Which solvable potential comes closest to the Yukawa (Debye–Hückel) potential?

In the continuum in three dimensions, H = −½∇² + V(r) in atomic units, with V(r) = −e^(−0.1r)/r. With n radial nodes, bound the levels (n = 0, ℓ = 0), (n = 0, ℓ = 1), (n = 1, ℓ = 1) and (n = 2, ℓ = 0) by pointwise comparison with solvable potentials. Errors, in brackets, are relative to the binding energy.

Bounds are rounded outwards (lower ones down, upper ones up). Errors and the gap come from the printed numbers.

Let U be V plus the centrifugal term. If U − W ≥ c everywhere, min–max puts each level above c plus W's level, and U − W ≤ c puts it below. Each c is proved in interval arithmetic, for rounded parameters. Only some of the forms tried are listed. On each side the last is the best, leaving aside any that barely improves on a simpler one. Errors are measured from the middle of the node count's interval.

For n = 0, ℓ = 0, U = −e^(−0.1r)/r, and a validated node count gives −0.407059 < E < −0.407058.
- The Coulomb form, W = ½[s(s − 1)/r² − b/r], has the level ½[−b²/(2n + 2s)²]. With s = 1 and b = 2: W = −1/r and U − W ≥ 0, tightest at r = ∞. Adding ½[−(2/2)²] ≈ −0.5000 gives E ≥ −0.500 (23%).
- Kratzer, with s = 0.95 and b = 1.81: W = −0.02375/r² − 0.905/r and U − W ≥ 0, tightest at r ≈ 0.51 and ∞. Adding ½[−(1.81/1.9)²] ≈ −0.4538 gives E ≥ −0.454 (12%).
- The Eckart form, W = ½[s(s − 1)α²/sinh²(αr) − bα coth(αr)], has the level ½[−b²/(2n + 2s)² − α²(n + s)²] if b > 2α(n + s)². With α = 0.12, s = 1 and b = 2: W = −0.12 coth(0.12r) and U − W ≥ 0.099937, tightest at r ≈ 0.63. Adding ½[−(2/2)² − 0.12²] ≈ −0.507200 gives E ≥ −0.40727 (0.052%).
- The oscillator form, W = ½[s(s − 1)/r² + b²r²], has the level ½[b(4n + 2s + 1)]. With s = 1 and b = 0.282: W = 0.039762r² and U − W ≤ −0.5557, tightest at r ≈ 2.3. Adding ½[0.282·3] ≈ 0.4230 gives E ≤ −0.132 (68%).
- Coulomb, with s = 1 and b = 1.99: W = −0.995/r and U − W ≤ 0.09017, tightest at r ≈ 1.0. Adding ½[−(1.99/2)²] ≈ −0.49501 gives E ≤ −0.4048 (0.55%).
- From above, the search found no gain from moving s away from 1 in the Coulomb and oscillator forms.
The gap is 0.61%. This is how far the two best curves lie from U:
r | 0.28 | 0.67 | 1.3 | 2.4 | 3.8
probability inside r | 2% | 15% | 48% | 85% | 98%
Eckart, below | 0.00002 | 1×10⁻⁶ | 0.00007 | 0.00042 | 0.00125
Coulomb, above | 0.00941 | 0.00091 | 0.00024 | 0.00335 | 0.00829

For n = 0, ℓ = 1, U = −e^(−0.1r)/r + 1/r², and a validated node count gives −0.046535 < E < −0.046534.
- Eckart, with α = 0.1, s = 1.99 and b = 1.96: W = 0.0098505/sinh²(0.1r) − 0.098 coth(0.1r) and U − W ≥ 0.09414, tightest at r ≈ 1.9. Adding ½[−(1.96/3.98)² − 0.199²] ≈ −0.1410601 gives E ≥ −0.04693 (0.85%).
- Coulomb, with s = 2 and b = 1.86: W = 1/r² − 0.93/r and U − W ≤ 0.065, tightest at r ≈ 4.3. Adding ½[−(1.86/4)²] ≈ −0.10811 gives E ≤ −0.0431 (7.4%).
- Eckart, with α = 0.093, s = 2 and b = 1.96: W = 0.008649/sinh²(0.093r) − 0.09114 coth(0.093r) and U − W ≤ 0.091441, tightest at r ≈ 4.3 and 47. Adding ½[−(1.96/4)² − 0.186²] ≈ −0.137348 gives E ≤ −0.04590 (1.4%).

For n = 1, ℓ = 1, U = −e^(−0.1r)/r + 1/r², and a validated node count gives −0.001590 < E < −0.001589.
- Eckart, with α = 0.087, s = 1.96 and b = 1.88: W = 0.0071209152/sinh²(0.087r) − 0.08178 coth(0.087r) and U − W ≥ 0.081776, tightest at r ≈ 19 and ∞. Adding ½[−(1.88/5.92)² − 0.25752²] ≈ −0.083583 gives E ≥ −0.00181 (14%).
- The search found no useful upper bound of this kind.

For n = 2, ℓ = 0, U = −e^(−0.1r)/r, and a validated node count gives −0.003209 < E < −0.003208.
- Eckart, with α = 0.087, s = 0.99 and b = 1.97: W = −0.00003746655/sinh²(0.087r) − 0.085695 coth(0.087r) and U − W ≥ 0.084337, tightest at r ≈ 18. Adding ½[−(1.97/5.98)² − 0.26013²] ≈ −0.088096 gives E ≥ −0.00376 (17%).
- The search found no useful upper bound of this kind.

By these comparisons, the step from (n = 0, ℓ = 0) up to (n = 0, ℓ = 1) is between 0.3578 and 0.3614.